Ground-state bootstrap of two coupled Kerr oscillators with two-photon driving

Bosonic modes a and b have, with no cut-off on the number of quanta,
  H = a†²a² − 2a†a + 2(a†² + a²) + b†²b² − 2b†b + 2(b†² + b²) + 0.25(a†b + b†a).
Bound its lowest eigenvalue E₀ on both sides.

Bounds, including derived ones, are rounded outwards (lower ones down, upper ones up). Widths and growth factors come from the printed numbers, and keep two significant digits.

Means are taken in a ground state, averaged over (a, b) → (−a, −b), (a, b) → (b, a) and complex conjugation, so they are real. The equations of motion are
  [a, H] = 2a†a² + 4a† − 2a + 0.25b
  [b, H] = 2b†b² + 0.25a + 4b† − 2b
Stationarity, ⟨[O, H]⟩ = 0, gives
  O = a²: 4⟨a†a³⟩ − 2⟨a²⟩ + 8⟨a†a⟩ + 0.5⟨ab⟩ + 4 = 0
  O = ab: 2⟨a†a²b⟩ + 2⟨b†ab²⟩ + 0.25⟨a²⟩ − 4⟨ab⟩ + 8⟨b†a⟩ + 0.25⟨b²⟩ = 0
  O = b²: 4⟨b†b³⟩ + 0.5⟨ab⟩ − 2⟨b²⟩ + 8⟨b†b⟩ + 4 = 0
No operator lowers the ground energy, so ⟨O†[H, O]⟩ ≥ 0:
  O = a: −2⟨a†²a²⟩ − 4⟨a²⟩ + 2⟨a†a⟩ − 0.25⟨b†a⟩ ≥ 0
  O = a†: 2⟨a†²a²⟩ + 4⟨a²⟩ + 2⟨a†a⟩ + 0.25⟨b†a⟩ − 2 ≥ 0
  O = a†a: −8⟨a²⟩ − 0.25⟨b†a⟩ ≥ 0
  O = a†b: 2⟨a†²b†a²b⟩ − 2⟨a†b†²ab²⟩ − 0.25⟨a†b†a²⟩ + 4⟨b†a²b⟩ − 4⟨a†ab²⟩ + 4⟨a†b†ab⟩ + 0.25⟨b†²ab⟩ − 2⟨b†²b²⟩ − 0.25⟨b†a⟩ − 4⟨b²⟩ ≥ 0

For a short certificate, H equals −20.26 + Σ v†Gv, where the positive pivots of G's Gaussian elimination show that it is a sum of squares:
  v = (b², a², b†b, a†a, b†², a†², 1), G = [0.50619, 0, −0.1447, 0, 0, 0, 2.025; 0, 0.50619, 0, −0.1447, 0, 0, 2.025; −0.1447, 0, 0.4412, 0, 0.1447, 0, −1.45112; 0, −0.1447, 0, 0.4412, 0, 0.1447, −1.45112; 0, 0, 0.1447, 0, 0.05261, 0, −0.3144; 0, 0, 0, 0.1447, 0, 0.05261, −0.3144; 2.025, 2.025, −1.45112, −1.45112, −0.3144, −0.3144, 20.04956], pivots ≈ 0.51, 0.51, 0.40, 0.40, 2.4×10⁻⁴, 2.4×10⁻⁴, 0.029
    v†Gv = a†²a² + b†²b² + 2(a†² + a²) − 2.2506a†a + 2(b†² + b²) − 2.2506b†b + 20.26
  v = (b, a), G = [0.2506, 0.25; 0.25, 0.2506], pivots ≈ 0.25, 0.0012
    v†Gv = 0.2506a†a + 0.25(a†b + b†a) + 0.2506b†b
So E₀ ≥ −20.26.

By themselves, squares O†O with O above degree 2 add nothing, since their leading terms can't cancel. They count in the rows that impose both ⟨O†O⟩ ≥ 0 and ⟨O†[H, O]⟩ ≥ 0. The table has the least and greatest ⟨H⟩ that the constraints allow, for all O up to a degree, from exactly checked semidefinite duals. The width between them is relative to 0.292, the best upper bound's gain over the best coherent state, whose energy is about −19.531.

constraints | free moments | lower | upper | width | seconds
squares only | 15 | −19.971 | none | — | 0.04
both, degree 2 | 21 | −19.970 | −7.299 | 43 | 0.1
both, degree 3 | 44 | −19.863 | −16.433 | 12 | 0.3
both, degree 4 | 78 | −19.822643 | −16.739 | 11 | 1
both, degree 5 | 125 | −19.822616241 | −19.806 | 0.057 | 11
both, degree 6 | 187 | −19.822616236 | −19.8226074 | 3.0×10⁻⁵ | 85

A trial state with 30 oscillator states a mode gives E₀ ≤ −19.822616235. With constraints left out at degree 4, each bound's distance from the opposite end of the best interval, [−19.822616236, −19.822616235], grows by the factor in brackets:

restriction | lower | upper
O above degree 2 only annihilates | −19.928 (×3900) | −16.397 (×1.1)
O above degree 2 has at most one creation operator | −19.82320 (×22) | −16.718 (×1.0)
no O above degree 2 mixes modes | −19.82358 (×36) | −16.726 (×1.0)
⟨O†[H, O]⟩ ≥ 0 only to degree 3, stationarity kept | −19.822643 (×1.0) | −16.735 (×1.0)
⟨O†O⟩ only to degree 3 | −19.8309 (×310) | −16.726 (×1.0)

With ⟨H⟩ at most the trial state's energy, the constraints bound other means, beside uncertified values.

mean of | certified at degree 4 | an optimum with squares only
a†a | [3.23667, 3.23680] | 3.26
a†²a² | [9.73490, 9.73527] | 9.63
a†² + a² | [−6.18430, −6.18419] | −6.16
a†b + b†a | [−6.43554, −6.43526] | −6.24
a†b† + ab | [6.42630, 6.42659] | 6.20
a†b†ab | [10.45888, 10.45955] | 10.58

The best coherent state, rounded to a = −1.8i and b = 1.8i, gives E₀ ≤ −19.504. The ratio ⟨a†²a²⟩/⟨a†a⟩² is in [0.9291, 0.9293], so the number distribution is narrower than Poisson's. The covariance of a†a and b†b is negative, in [−0.0180, −0.0164].